Quantum Max Cut on a pentagonal prism

On 10 qubits, hᵢⱼ = (1 − SWAPᵢⱼ)/2 projects on a singlet. Bound the top eigenvalue λ of Σ hᵢⱼ over the 15 edges 1–2, 1–5, 1–6, 2–3, 2–7, 3–4, 3–8, 4–5, 4–9, 5–10, 6–7, 6–10, 7–8, 8–9, 9–10.

Bounds are rounded outwards (lower ones down, upper ones up). Percentages come from the printed bounds, and the share of λ that the matching achieves is rounded down.

Any state's score bounds λ from below. A maximum cut, {1,3,7,9,10} | {2,4,5,6,8}, misses 4–5, 9–10, and scores 13/2 as a product state. Singlets on the matching 1–6, 2–7, 3–8, 4–9, 5–10 leave 1/4 on the other edges, and score 5 + 10/4 = 7.5.

From above, a star of d edges has Σh ≤ (d+1)/2, so the positive parts of 2⟨h⟩ − 1 form a fractional matching. Its dual, yᵢ + yⱼ ≥ 1 with y = 1/2 on every vertex, gives λ ≤ (15 + 5)/2 = 10.

Squares of Hermitian operators are nonnegative, and expand by h² = h and {hᵢⱼ, hᵢₖ} = (hᵢⱼ + hᵢₖ − hⱼₖ)/2. Images are under the 20 symmetries generated by (1 2)(3 5)(6 7)(8 10), (1 5 4 3 2)(6 10 9 8 7) and (1 6)(2 7)(3 8)(4 9)(5 10).
  (2 − (h₁,₂ + h₁,₅ + h₁,₆))² = 4 − 2(h₁,₂ + h₁,₅ + h₁,₆) − 0.5(h₂,₅ + h₂,₆ + h₅,₆), weight 1, 10 images
The weighted sum is ≥ 0, with constant 10×4 = 40. Dropping non-edges, each coefficient of −h should reach 4:
  10 edges like 1–2: 2×2 = 4
  1–6, 2–7, 3–8, 4–9, 5–10: 2×2 = 4
So λ ≤ 40/4 = 10.

Diagonalization certifies 9.38879 ≤ λ ≤ 9.38880. Measured from the lower end, the stars are 6.5% off and these squares 6.5%. At level k of a hierarchy, a semidefinite program finds the best sum of squares of degree-k polynomials in Paulis or swaps:
  Pauli level 1 (5 moments): λ ≤ 13.5677, 45% off
  swap level 1 (51 moments): λ ≤ 9.5399, 1.6% off
  Pauli level 2 (51 moments): λ ≤ 9.4136, 0.26% off
  swap level 1 plus products of two edges (183 moments, 0.2 s): λ ≤ 9.38880, <0.001% off

Uncertified ⟨h⟩ at swap level 1 (in brackets, the top eigenstate), for one edge of each symmetry class: 0.60 (0.56) on 1–2, 0.71 (0.76) on 1–6.

Total spin 5 scores 0. For each lower total spin S, the top eigenvalue, and its bound from swap level 1 with ⟨hS²⟩ = S(S+1)⟨h⟩ imposed:
  S = 4, irrep [9,1], dimension 10 − 1 = 9: x/2 ≈ 2.809, where x² − 9x + 19 = 0; bound 2.931
  S = 3, irrep [8,2], dimension 45 − 10 = 35: 5.270; bound 5.627
  S = 2, irrep [7,3], dimension 120 − 45 = 75: 7.170; bound 7.662
  S = 1, irrep [6,4], dimension 210 − 120 = 90: 8.513; bound 8.952
  S = 0, irrep [5,5], dimension 252 − 210 = 42: 9.389; bound 9.534
Only S = 0 has a bound reaching λ.

By the printed squares alone, the matching achieves 7.5/10 ≥ 75.0% of λ.